Local energies of the spin-½ XX J₁–J₂ chain

Each site n ∈ ℤ has a spin Sₙ of length ½ (ħ = 1), and

H = Σₙ [SˣₙSˣₙ₊₁ + SʸₙSʸₙ₊₁ − 0.75 (SˣₙSˣₙ₊₂ + SʸₙSʸₙ₊₂)].

Bound the ground-state energy per site, e, by Barta's inequality with Jastrow functions.

Bounds are rounded outwards (lower ones down, upper ones and ⟨H⟩ up). Gaps come from the printed bounds.

Turning S₁, S₃, … by π about z leaves no positive off-diagonal element. The ground state is then nonnegative, so for any ψ > 0, e is an average of the local energy Hψ/ψ per site over configurations, and at least its minimum.

For ψ = 1 the local energy is 0 on the repeated pattern ↑, −0.5 on ↑↓, −7/12 on ↑↑↓, −0.4375 on ↑↑↑↓ and −0.625 on ↑↑↓↓, and a search of all patterns finds nothing lower than −0.625.

For ψ = Πₙ u^(2 SᶻₙSᶻₙ₊₁), lowering Sᶻₙ and raising Sᶻₙ₊₁ multiplies ψ by u^(−2Sᶻₙ₋₁ + 2Sᶻₙ₊₂); lowering Sᶻₙ and raising Sᶻₙ₊₂, by u^(−2Sᶻₙ₋₁ + 2Sᶻₙ₊₃) (with the values before the move).

pattern | local energy | at u = 25/24
↑ | 0 | 0.0000
↑↓ | −0.5u² | −0.5425
↑↑↓ | −1/3 − 0.25u² | −0.6046
↑↑↑↓ | −0.4375 | −0.4375
↑↑↓↓ | −0.375 − 0.25u⁻² | −0.6054

Each piece of the local energy depends on at most five consecutive spins, so a configuration is a path through overlapping words, and the lowest is a cycle. The table shows a few, including the lowest from a search of them all, the pattern ↑↑↓↓, so e ≥ −0.6054.

For ψ = Πₙ u^(2 SᶻₙSᶻₙ₊₁) v^(2 SᶻₙSᶻₙ₊₂), lowering Sᶻₙ and raising Sᶻₙ₊₁ multiplies ψ by u^(−2Sᶻₙ₋₁ + 2Sᶻₙ₊₂) v^(−2Sᶻₙ₋₂ + 2Sᶻₙ₋₁ − 2Sᶻₙ₊₂ + 2Sᶻₙ₊₃); lowering Sᶻₙ and raising Sᶻₙ₊₂, by u^(−2Sᶻₙ₋₁ + 2Sᶻₙ₊₃) v^(−2Sᶻₙ₋₂ + 2Sᶻₙ₊₄).

pattern | local energy | at u = 7/8, v = 11/12
↑ | 0 | 0.0000
↑↓ | −0.5u²v⁻⁴ | −0.5422
↑↑↓ | −(1/3)v² − 0.25u² | −0.4715
↑↑↑↓ | −0.25 − 0.1875v² | −0.4076
↑↑↓↓ | −0.25u⁻²v⁴ − 0.375v² | −0.5457
↑↑↑↓↓↓ | −(5/12)u⁻² | −0.5442

With words of seven spins, the search finds no cycle below the pattern ↑↑↓↓, so e ≥ −0.5457.

A matrix-product state of bond dimension 32 gives e ≤ −0.499. Each row below optimizes one factor for every product of z components of its type and of even degree. The factors printed above were simplified, so a row of the same type can do better. A gap is the distance to −0.499 as a fraction of |e| ≈ 0.499.

products | factors | e ≥ | gap | some lowest patterns | ⟨H⟩ in ψ | time
pairs, distance ≤ 1 | 1 | −0.6051 | 21% | ↑↑↓, ↑↑↓↓ | −0.426 | 0.01 s
pairs, distance ≤ 2 | 2 | −0.545 | 9.2% | ↑↓, ↑↑↓↓, ↑↑↑↓↓↓ | −0.472 | 0.01 s
pairs, distance ≤ 3 | 3 | −0.533 | 6.8% | ↑↓, ↑↑↓↓, ↑↑↑↓↓↓ | −0.474 | 0.01 s
pairs, distance ≤ 4 | 4 | −0.525 | 5.2% | ↑↓, ↑↑↑↓↓↓, ↑↑↓↑↓↓ | −0.484 | 0.03 s
pairs, distance ≤ 5 | 5 | −0.520 | 4.2% | ↑↓, ↑↑↓↑↓↓, ↑↑↑↓↓↑↓↓ | −0.485 | 0.07 s
pairs, distance ≤ 6 | 6 | −0.517 | 3.6% | ↑↓, ↑↑↑↑↓↓↓↓, ↑↑↑↓↓↑↓↓ | not computed | 0.3 s
degree ≤ 4, distance ≤ 5 | 15 | −0.518 | 3.8% | ↑↓, ↑↑↓↓, ↑↑↓↓↑↓ | −0.451 | 0.3 s
degree ≤ 4, distance ≤ 6 | 26 | −0.514 | 3.0% | ↑↓, ↑↑↓↓, ↑↑↓↓↑↓ | not computed | 1 s

So local energies and that state give −0.514 ≤ e ≤ −0.499. The lower bound comes from the optimized factors of the row “degree ≤ 4, distance ≤ 6”, by a separate certificate that is not printed. For comparison, locally translation-invariant density matrices on seven spins give e ≥ −0.518 (0.2 s), a gap of 0.019, which is 1.3 times wider than the 0.015 of local energies.